An entropy bound for a polygonal well

(a) A particle in the plane has H = −∇² + N² (ħ²/2m = 1), where N = max[|y − x|, |−2y|, |x − 2y|]. Enclose its lowest energy E₀.
(b) As in (a), with N = max[|y − 3x|, |−2y|, |x − 2y|].
(c) As in (a), with N = max[|y − 4x|, |−2y|, |x − 2y|].

Bounds are rounded outwards (lower ones down, upper ones up). Percentage gaps come from the rounded numbers as printed.

(a) Cut the polygon N ≤ 1 into triangles from the origin, which come in opposite pairs. Half of the polygon's sides are
  y − x = 1 from (−1, 0) to (−3/2, −1/2): area 1/4, |∇N|² = 2
  −2y = 1 from (−3/2, −1/2) to (0, −1/2): area 3/8, |∇N|² = 4
  x − 2y = 1 from (0, −1/2) to (1, 0): area 1/4, |∇N|² = 5
So its area is A = 2(1/4 + 3/8 + 1/4) = 7/4, and |∇N|² has the mean μ = 2(1/2 + 3/2 + 5/4)/(7/4) = 26/7.

The logarithmic Sobolev inequality and Gibbs's principle give βE₀ ≥ 2 + ln(πβ/Z) for every β > 0, where Z = ∫exp(−βN²) = A/β. The best β makes the right side 2. The logarithmic Sobolev bound is E₀ ≥ 2√(π/A) = 2√(4π/7) = 4√7·√π/7 > 2.67.

A maximum exceeds an average, so N² ≥ (1/2)(−2y)² + (1/2)(x − 2y)² = x²/2 − 2xy + 4y². With that oscillator's matrix M, E₀ ≥ √(tr M + 2√det M) = √(9/2 + 2√1) = √26/2 > 2.54, which is worse.

The state exp(−aN²/2) has the energy μa + 1/a. The best width of the trial state gives E₀ ≤ 2√μ = 2√(26/7) = 2√182/7 < 3.86.

So 2.67 ≤ E₀ ≤ 3.86, a gap of 31% of the upper bound. A grid gives about 3.13 (uncertified).

(b) Half of the polygon's sides are
  y − 3x = 1 from (−1/5, 2/5) to (−1/2, −1/2): area 3/20, |∇N|² = 10
  −2y = 1 from (−1/2, −1/2) to (0, −1/2): area 1/8, |∇N|² = 4
  x − 2y = 1 from (0, −1/2) to (1/5, −2/5): area 1/20, |∇N|² = 5
So its area is A = 2(3/20 + 1/8 + 1/20) = 13/20, and |∇N|² has the mean μ = 2(3/2 + 1/2 + 1/4)/(13/20) = 90/13.

The logarithmic Sobolev bound is E₀ ≥ 2√(π/A) = 2√(20π/13) = 4√65·√π/13 > 4.39.

A maximum exceeds an average, so N² ≥ (2/3)(y − 3x)² + (1/3)(−2y)² = 6x² − 4xy + 2y². With that oscillator's matrix M, E₀ ≥ √(tr M + 2√det M) = √(8 + 2√8) = √(8 + 4√2) > 3.69, which is worse.

The best width of the trial state gives E₀ ≤ 2√μ = 2√(90/13) = 6√130/13 < 5.27.

So 4.39 ≤ E₀ ≤ 5.27, a gap of 17% of the upper bound. A grid gives about 4.65 (uncertified).

(c) Half of the polygon's sides are
  y − 4x = 1 from (−1/7, 3/7) to (−3/8, −1/2): area 13/112, |∇N|² = 17
  −2y = 1 from (−3/8, −1/2) to (0, −1/2): area 3/32, |∇N|² = 4
  x − 2y = 1 from (0, −1/2) to (1/7, −3/7): area 1/28, |∇N|² = 5
So its area is A = 2(13/112 + 3/32 + 1/28) = 55/112, and |∇N|² has the mean μ = 2(221/112 + 3/8 + 5/28)/(55/112) = 566/55.

The logarithmic Sobolev bound is E₀ ≥ 2√(π/A) = 2√(112π/55) = 8√385·√π/55 > 5.05.

A maximum exceeds an average, so N² ≥ (3/4)(y − 4x)² + (1/4)(−2y)² = 12x² − 6xy + 7y²/4. With that oscillator's matrix M, E₀ ≥ √(tr M + 2√det M) = √(55/4 + 2√12) = √(55/4 + 4√3) > 4.54, which is worse.

The best width of the trial state gives E₀ ≤ 2√μ = 2√(566/55) = 2√31130/55 < 6.42.

So 5.05 ≤ E₀ ≤ 6.42, a gap of 21% of the upper bound. A grid gives about 5.57 (uncertified).